Three-index conditions on a few orbitals: quartet CoCH₃⁺, (9e, 7o)

The model geometry, chosen for the quartet, is C3v, with these bond lengths in Å: Co–C 1.91; each C–H 1.11. Angle: H1–C–H2 112°. H is the Coulomb Hamiltonian of 9 electrons in the 7 natural orbitals of a ⁴A″ CASSCF/def2-SVP solution, with 13 inner orbitals (10 a′, 3 a″) kept full. This finite model is defined by its integrals in double precision, and its lower bounds say nothing about the continuum.

Orbitals (Cs labels; main atomic weights):
1 (a′), 2 (a″): Co 3d
3 (a′): σ(Co–C); C 2p 59%, Co 4s 21%
4 (a′), 5 (a″): Co 3d
6 (a′): on Co; Co 3d 85%, Co 4s 10%
7 (a′): σ*(Co–C); Co 4s 60%, C 2p 24%

The determinant Φ with occupations |2221110⟩ and unpaired spins up lies at −1420.5037 hartree. E is H's lowest quartet eigenvalue, in millihartree (mEh) from there, and −E will be called the correlation energy. On which orbitals must T1 and T2′ be imposed to mend the DQG lower bound?

Energy bounds are rounded outwards (lower ones down, upper ones up). The gaps and percentages that follow come from the printed numbers.

⟨H⟩ is linear in the one- and two-electron density matrices (the moments), so its minimum under conditions that every state obeys is a lower bound, here certified in interval arithmetic. The minimizing moments are called the optimum. With annihilators a, occupations n = a†a and their total N, ⟨B†B⟩ ≥ 0 for any linear combination B of monomials aa (D), a†a† (Q) or a†a (G). For aaa (T1) or a†aa (T2), the three-electron terms cancel in ⟨B†B + BB†⟩ ≥ 0. T2′ is ⟨B†B + CC†⟩ ≥ 0, where C is of type a†aa and B adds single annihilators to it. With S_z = S = 3/2, the sum rules are ⟨X(N↑ − 6)⟩ = ⟨X(N↓ − 3)⟩ = ⟨XS₊⟩ = 0 for X = 1 or a†a.

Full CI (120 ⁴A″ functions) gives a state Ψ with the leading weights |2221110⟩ 0.899, |1122210⟩ 0.037, |2211111⟩ 0.032, |2201112⟩ 0.027, |1112211⟩ 0.0013, |1102212⟩ 0.0011 and occupations 1.960, 1.960, 1.907, 1.040, 1.040, 1.001, 0.093. Another quartet lies only about 2.1 mEh higher, so an optimum may resemble a mixture of states more than Ψ. Ψ proves E ≤ −32.2484 and is numerically exact, so a lower bound's gap to that is its own slack. DQG gives E ≥ −34.80 in 0.7 s, a gap of 2.5516 mEh, or 7.9% of the correlation energy.

Restricted to k orbitals, T1 and T2′ are matrices with one row for each operator, or C(2k,3) + 2k C(2k,2) + 2k rows. The DQG optimum, with (uncertified) occupations 1.859, 1.859, 1.891, 1.129, 1.129, 1.026, 0.107, violates them by over 10⁻⁵ on 0 of the 21 pairs, 12 of the 35 triples and 28 of the 35 quadruples of orbitals. An eigenvalue is the least value of a condition's mean square over B with coefficients of norm 1. Each line below adds the conditions on one of the most violated sets to DQG, or on all sets of a size at once, as separate matrices.
orbitals | rows | lowest eigenvalue | E ≥ | DQG gap closed
{1,4,6} | 116 | −0.0054 | −34.80 | 0%
{1,3,7} | 116 | −0.0041 | −34.80 | 0%
{2,3,7} | 116 | −0.0041 | −34.80 | 0%
{2,4,5,6} | 288 | −0.0092 | −34.67 | 5.1%
{1,2,5,6} | 288 | −0.0090 | −34.68 | 4.7%
{1,3,4,6} | 288 | −0.0082 | −34.79 | 0.4%
{1,3,5,7} | 288 | −0.0082 | −34.77 | 1.2%
all pairs | 672 | – | −34.80 | 0%
all triples | 4060 | – | −34.57 | 9.0%

Now grow the best of those quadruples, 2, 4, 5 [Co 3d] and 6 [on Co], by adding each time the orbital that exposes the lowest eigenvalue. The DQG optimum violates T1 on the set. Take B₁ = a₆↑a₄↓a₂↓ and B₂ = a₆↓a₆↑a₂↓ (braces are anticommutators).
rounded mean of | Ψ | DQG
{B₁†, B₁} = n₂↓n₄↓n₆↑ + (1−n₂↓)(1−n₄↓)(1−n₆↑) = 1 − n₂↓ − n₄↓ − n₆↑ + n₂↓n₄↓ + n₂↓n₆↑ + n₄↓n₆↑ | 0.0021 | 0.0172
{B₂†, B₂} = n₂↓n₆↑n₆↓ + (1−n₂↓)(1−n₆↑)(1−n₆↓) | 0.0012 | 0.0017
{B₁†, B₂} = −[n₂↓n₆↑ − (1−n₂↓)(1−n₆↑)]a†₄↓a₆↓ = (1 − n₂↓ − n₆↑)a†₄↓a₆↓ | 0.0000 | 0.0103
In the last column the cross term's size exceeds the Cauchy–Schwarz limit √(0.0172×0.0017) = 0.0054. For B = B₁ − 2B₂, ⟨B†B + BB†⟩ = 0.0172 + 4×0.0017 − 4×0.0103 = −0.0172, against 0.0069 in Ψ. With 288 rows on {2,4,5,6} (0.9 s), E ≥ −34.67: 5.1% of the DQG gap is closed.

Adding orbital 1, 3 or 7 would expose an eigenvalue of −0.013, −0.012 or −0.00089, so 1 [Co 3d] is next. The previous optimum violates T1 on the enlarged set. Take B₁ = a₅↓a₂↓a₁↓ and B₂ = a₅↓a₄↓a₂↓.
rounded mean of | Ψ | optimum
{B₁†, B₁} = n₁↓n₂↓n₅↓ + (1−n₁↓)(1−n₂↓)(1−n₅↓) = 1 − n₁↓ − n₂↓ − n₅↓ + n₁↓n₂↓ + n₁↓n₅↓ + n₂↓n₅↓ | 0.002 | 0.007
{B₂†, B₂} = n₂↓n₄↓n₅↓ + (1−n₂↓)(1−n₄↓)(1−n₅↓) | 0.000 | 0.003
{B₁†, B₂} = −[n₂↓n₅↓ − (1−n₂↓)(1−n₅↓)]a†₁↓a₄↓ = (1 − n₂↓ − n₅↓)a†₁↓a₄↓ | 0.000 | 0.010
In the last column the cross term's size exceeds the Cauchy–Schwarz limit √(0.007×0.003) = 0.005. For B = B₁ − B₂, ⟨B†B + BB†⟩ = 0.007 + 0.003 − 2×0.010 = −0.010, against 0.002 in Ψ. With 580 rows on {1,2,4,5,6} (1.6 s), E ≥ −33.924: 34% of the DQG gap is closed.

Adding orbital 3 or 7 would expose an eigenvalue of −0.031 or −0.0028, so 3 [σ(Co–C)] is next. The previous optimum violates T1 on the enlarged set. Take B₁ = a₄↓a₃↓a₂↓ and B₂ = a₄↓a₂↓a₁↓.
rounded mean of | Ψ | optimum
{B₁†, B₁} = n₂↓n₃↓n₄↓ + (1−n₂↓)(1−n₃↓)(1−n₄↓) = 1 − n₂↓ − n₃↓ − n₄↓ + n₂↓n₃↓ + n₂↓n₄↓ + n₃↓n₄↓ | 0.0004 | 0.0164
{B₂†, B₂} = n₁↓n₂↓n₄↓ + (1−n₁↓)(1−n₂↓)(1−n₄↓) | 0.0017 | 0.0030
{B₁†, B₂} = −[n₂↓n₄↓ − (1−n₂↓)(1−n₄↓)]a†₃↓a₁↓ = (1 − n₂↓ − n₄↓)a†₃↓a₁↓ | −0.0001 | 0.0130
In the last column the cross term's size exceeds the Cauchy–Schwarz limit √(0.0164×0.0030) = 0.0070. For B = B₁ − B₂, ⟨B†B + BB†⟩ = 0.0164 + 0.0030 − 2×0.0130 = −0.0066, against 0.0023 in Ψ.
The previous optimum violates T2′ on the enlarged set. Take B₁ = a†₃↑a₄↓a₂↓, B₂ = a†₃↑a₅↓a₁↓, B₃ = a†₃↑a₃↓a₂↓ and B₄ = a†₃↑a₅↓a₃↓.
rounded mean of | Ψ | optimum
{B₁†, B₁} = n₂↓(1−n₃↑)n₄↓ + (1−n₂↓)n₃↑(1−n₄↓) = n₃↑ − n₂↓n₃↑ + n₂↓n₄↓ − n₃↑n₄↓ | 0.0005 | 0.0266
{B₂†, B₂} = n₁↓(1−n₃↑)n₅↓ + (1−n₁↓)n₃↑(1−n₅↓) | 0.0005 | 0.0266
{B₃†, B₃} = n₂↓(1−n₃↑)n₃↓ + (1−n₂↓)n₃↑(1−n₃↓) | 0.0103 | 0.0230
{B₄†, B₄} = (1−n₃↑)n₃↓n₅↓ + n₃↑(1−n₃↓)(1−n₅↓) | 0.0229 | 0.0124
{B₁†, B₂} = [(1−n₃↑) + n₃↑]a†₂↓a†₄↓a₅↓a₁↓ = a†₂↓a†₄↓a₅↓a₁↓ | −0.0003 | 0.0121
{B₁†, B₃} = [n₂↓(1−n₃↑) − (1−n₂↓)n₃↑]a†₄↓a₃↓ = (n₂↓ − n₃↑)a†₄↓a₃↓ | 0.0000 | 0.0153
{B₁†, B₄} = [(1−n₃↑) + n₃↑]a†₂↓a†₄↓a₅↓a₃↓ = a†₂↓a†₄↓a₅↓a₃↓ | −0.0001 | 0.0130
{B₂†, B₃} = [(1−n₃↑) + n₃↑]a†₁↓a†₅↓a₃↓a₂↓ = a†₁↓a†₅↓a₃↓a₂↓ | 0.0000 | 0.0153
{B₂†, B₄} = [(1−n₃↑)n₅↓ − n₃↑(1−n₅↓)]a†₁↓a₃↓ = −(n₃↑ − n₅↓)a†₁↓a₃↓ | −0.0001 | 0.0130
{B₃†, B₄} = −[(1−n₃↑)n₃↓ − n₃↑(1−n₃↓)]a†₂↓a₅↓ = (n₃↑ − n₃↓)a†₂↓a₅↓ | 0.0009 | 0.0012
For B = B₁ + B₂ − B₃ − 2B₄, the last column gives ⟨B†B + BB†⟩ = 0.0266 + 0.0266 + 0.0230 + 4×0.0124 + 2×0.0121 − 2×0.0153 − 4×0.0130 − 2×0.0153 − 4×0.0130 + 4×0.0012 = −0.0104, against 0.1067 in Ψ. With 1,024 rows on {1,2,3,4,5,6} (3.8 s), E ≥ −32.944: 73% of the DQG gap is closed.

Orbital 7 [σ*(Co–C)] comes last. The previous optimum violates T1 on the enlarged set. Take B₁ = a₇↓a₇↑a₆↓ and B₂ = a₇↑a₆↓a₃↓.
rounded mean of | Ψ | optimum
{B₁†, B₁} = n₆↓n₇↑n₇↓ + (1−n₆↓)(1−n₇↑)(1−n₇↓) = 1 − n₆↓ − n₇↑ − n₇↓ + n₆↓n₇↑ + n₆↓n₇↓ + n₇↑n₇↓ | 0.9357 | 0.9227
{B₂†, B₂} = n₃↓n₆↓n₇↑ + (1−n₃↓)(1−n₆↓)(1−n₇↑) | 0.0092 | 0.0076
{B₁†, B₂} = [n₆↓n₇↑ − (1−n₆↓)(1−n₇↑)]a†₇↓a₃↓ = −(1 − n₆↓ − n₇↑)a†₇↓a₃↓ | 0.0924 | 0.0900
In the last column the cross term's size exceeds the Cauchy–Schwarz limit √(0.9227×0.0076) = 0.0837. For B = B₁ − 9B₂, ⟨B†B + BB†⟩ = 0.9227 + 81×0.0076 − 18×0.0900 = −0.0817, against 0.0177 in Ψ.
The previous optimum violates T2′ on the enlarged set. Take B₁ = n₂↓a₃↑, B₂ = n₁↓a₃↑, B₃ = a†₄↓a₃↓a₃↑ and B₄ = a†₄↓a₇↓a₃↑.
rounded mean of | Ψ | optimum
{B₁†, B₁} = n₂↓n₃↑ + n₂↓(1−n₃↑) = n₂↓ | 0.9600 | 0.9281
{B₂†, B₂} = n₁↓n₃↑ + n₁↓(1−n₃↑) | 0.9600 | 0.9281
{B₃†, B₃} = n₃↑n₃↓(1−n₄↓) + (1−n₃↑)(1−n₃↓)n₄↓ | 0.9000 | 0.8855
{B₄†, B₄} = n₃↑(1−n₄↓)n₇↓ + (1−n₃↑)n₄↓(1−n₇↓) | 0.0096 | 0.0084
{B₁†, B₂} = n₁↓n₂↓n₃↑ + n₁↓n₂↓(1−n₃↑) = n₁↓n₂↓ | 0.9595 | 0.9037
{B₁†, B₃} = [n₂↓n₃↑ + n₂↓(1−n₃↑)]a†₄↓a₃↓ = n₂↓a†₄↓a₃↓ | 0.0000 | 0.0014
{B₁†, B₄} = [n₂↓n₃↑ + n₂↓(1−n₃↑)]a†₄↓a₇↓ = n₂↓a†₄↓a₇↓ | 0.0000 | 0.0050
{B₂†, B₃} = [n₁↓n₃↑ + n₁↓(1−n₃↑)]a†₄↓a₃↓ = n₁↓a†₄↓a₃↓ | 0.0000 | −0.0014
{B₂†, B₄} = [n₁↓n₃↑ + n₁↓(1−n₃↑)]a†₄↓a₇↓ = n₁↓a†₄↓a₇↓ | 0.0000 | −0.0050
{B₃†, B₄} = [n₃↑(1−n₄↓) − (1−n₃↑)n₄↓]a†₃↓a₇↓ = (n₃↑ − n₄↓)a†₃↓a₇↓ | −0.0879 | −0.0823
For B = 2B₁ − 2B₂ − B₃ − 9B₄, the last column gives ⟨B†B + BB†⟩ = 4×0.9281 + 4×0.9281 + 0.8855 + 81×0.0084 − 8×0.9037 − 4×0.0014 − 36×0.0050 − 4×0.0014 − 36×0.0050 − 18×0.0823 = −0.0915, against 0.0994 in Ψ. With 1,652 rows on {1,2,3,4,5,6,7} (11 s), E ≥ −32.2627: 99.4% of the DQG gap is closed, and 0.0143 mEh (0.044% of the correlation energy) is left.

Leaving one orbital out loses part of the full gain, from DQG to T1 and T2′ on all orbitals:
orbital | occupation in Ψ | E ≥ | share of the full gain lost
1 [Co 3d] | 1.960 | −33.698 | 57%
2 [Co 3d] | 1.960 | −33.995 | 68%
3 [σ(Co–C)] | 1.907 | −33.773 | 60%
4 [Co 3d] | 1.040 | −33.782 | 60%
5 [Co 3d] | 1.040 | −33.994 | 68%
6 [on Co] | 1.001 | −33.886 | 64%
7 [σ*(Co–C)] | 0.093 | −32.944 | 27%

So 6 of the 7 orbitals, with 62% of the rows, bring 73% of what all 7 gain.